The dipole moment μ_y of theophylline from density matrices under an energy cap

Theophylline, C₇H₈N₄O₂, has the SMILES Cn1c(=O)c2[nH]cnc2n(C)c1=O, whose order numbers its heavy atoms. Its heavy atoms are held planar, with these (x, y, z) in Å and their images under x → −x: C1 (0, 1.34, −2.68), N2 (0, 0.76, −1.33), C3 (0, 1.66, −0.23), O4 (0, 2.88, −0.36), C5 (0, 0.94, 1.01), N6 (0, 1.38, 2.32), C7 (0, 0.27, 3.10), N8 (0, −0.86, 2.40), C9 (0, −0.44, 1.10), N10 (0, −1.24, −0.02), C11 (0, −2.69, 0.11), C12 (0, −0.65, −1.28), O13 (0, −1.31, −2.31), H on C1 (0, 2.42, −2.57), H on C1 (0.89, 1.01, −3.23), H on C11 (0, −3.11, −0.90), H on C11 (−0.89, −3.02, 0.66). The other hydrogens lie on the outer bisectors, with N–H = 1.01 Å and C–H = 1.09 Å. π means odd in x. Ĥ is the Coulomb Hamiltonian of 8 of its 18 valence π electrons (86 electrons in all are frozen) in 8 orbitals: π₆² π₇² π₈² π₉² of Hartree–Fock (RHF) in 6-31G, and the lowest 4 of the 6 virtual π combinations closest to the STO-3G space. Its rounded integrals define a finite-basis problem, not the continuum one. Energies are in mEh, with totals counted from E(RHF) = −636.998 Eh. The Fock levels are π₆ −479 (23% on N6), π₇ −416 (33% on N8), π₈ −406 (47% on N2), π₉ −329 (32% on C5), π₁₀ 149 (25% on C3), π₁₁ 227 (50% on C12), π₁₂ 254 (33% on C7) and π₁₃ 375. Percentages are uncertified weights of orbitals on atoms and, below, of vectors in excitations i → a of the RHF determinant (only the largest are listed).

ψ is the lowest of 1764 ¹A′ states (in Cs), and A is the dipole moment μ_y, Σqy over all charges q, about the centre of nuclear charge (in D). Operators are projected on these states. Enclose ⟨A⟩ in ψ by semidefinite programs over the 1108 elements of the one- and two-electron density matrices, given the electron number N, the spin S and an upper bound U on the energy. Bounds are rounded outwards. Widths are taken from the printed bounds; other table entries, intermediate steps and diagnostics use unrounded values.

The one-electron matrix of A has the rounded eigenvalues −9.93, −4.6, −3.5, −2.05, 2, 3.96, 5.04, 7.99, and the frozen electrons add −2.98. Filling the unrounded ones from either end with 4 pairs gives A₋ = −43.2 ≤ A ≤ A₊ = 35.1. Shell by shell, RHF gives −2.977 (frozen electrons) + 2×3.610 (π₆) + 2×0.845 (π₇) − 2×2.438 (π₈) − 2×0.231 (π₉) ≈ 0.60. Every state has ⟨O†O⟩ ≥ 0 for O ~ aa (D), a†a† (Q) and a†a (G), and ⟨O†O + OO†⟩ ≥ 0 for aaa (T1). For O ~ a†a that keep its spin and spatial symmetry, the eigenstate ψ also obeys 28 Brillouin equations ⟨[Ĥ, O]⟩ = 0 (B) and, being the lowest, stability, ⟨[O†, [Ĥ, O]]⟩ ≥ 0 (St). So ⟨A⟩ lies between the extremes of A over all density matrices that pass these tests and have ⟨Ĥ⟩ ≤ U; no gap is needed. With U = −44.91, from full CI, verified dual solutions give these intervals, whose widths are in units of 0.0332, the distance from RHF's 0.5970 to the uncertified true 0.5638:
conditions | largest block | seconds | energy ≥ | ⟨A⟩ | width
D and occupations ≤ 2 | 36 | 1.8 | −1751 | [−38.6, 35.0] | 2200
DQ | 36 | 2.0 | −551 | [−12.0, 9.0] | 630
DQG | 64 | 3.8 | −57 | [−2.0, 2.8] | 140
DQG + B | 64 | 3.5 | −57 | [−0.4, 1.1] | 45
DQG + T1 | 168 | 11 | −47.5 | [−0.6, 1.7] | 69
DQG + T1 + B | 168 | 11 | −47.5 | [0.23, 0.84] | 18

B removes 69% of the DQG width. It cannot raise the energy bound, since the relaxed set is closed under orbital rotations. T1 takes the distance from that bound to U from 12.09 to 2.59, for which a square-root law predicts a width of 4.8×√(2.59/12.09) ≈ 2.2; it is 2.3. Keeping occupations between 0 and 2, DQG + B gives [−0.8, 1.6] without D, [−0.7, 1.4] without Q and [−10.8, 7.4] without G.

On states of this N and S, with the squares O†O sorted by O's spin, the DQG certificates read, with rounded multipliers, A + 2.0 ⪰ 0.108(U − Ĥ) + squares, whose mean in ψ includes 49% from singlet G, 21% from triplet G and 13% from singlet Q; and 2.8 − A ⪰ 0.106(U − Ĥ) + squares, whose mean in ψ includes 50% from singlet G, 19% from triplet G and 17% from singlet D. DQG's extreme one-electron density matrices (uncertified) differ most in:
element | of A | at the minimum | in ψ | at the maximum
π₉–π₁₀ | 3.44 | −0.151 | 0.017 | 0.136
π₈–π₁₁ | 2.45 | −0.067 | −0.007 | 0.086
π₈–π₁₀ | 1.85 | −0.093 | −0.025 | 0.052
π₇–π₁₂ | 2.45 | −0.068 | −0.013 | 0.053
The minimum has |⟨[Ĥ, O]⟩| = 130 for the rotation of π₉ into π₁₀, and a violated doublet T1 condition, led by a(π₉) a(π₉) a(π₁₀). The maximum has |⟨[Ĥ, O]⟩| = 120 for the rotation of π₉ into π₁₀, and a violated doublet T1 condition, led by a(π₈) a(π₈) a(π₁₁).

Looser caps give these intervals, beside the extremes over genuine states under the same cap:
cap U | all ¹A′ states (uncertified) | DQG | DQG + B | DQG + B + St
none | – | [−43.2, 35.1] | [−36.4, 29.0] | [−19.9, 15.2]
0 (RHF) | [−4.3, 5.4] | [−5.1, 5.8] | [−1.9, 2.3] | [−1.9, 2.3]
−43.0 (CISD) | [−0.4, 1.5] | [−2.2, 3.0] | [−0.5, 1.2] | [−0.5, 1.2]
−44.91 (full CI) | [0.49, 0.64] | [−2.0, 2.8] | [−0.4, 1.1] | [−0.4, 1.1]

Under the RHF cap, DQG + B gives a narrower interval than perfect knowledge of which density matrices belong to states would. With no cap, B and St leave 45% of DQG's interval, and B alone 84%. Every interval contains the RHF value, 0.597, so the direction of the correlation shift is not decided. ⟨A⟩ is positive, as DQG + T1 + B is the first to prove.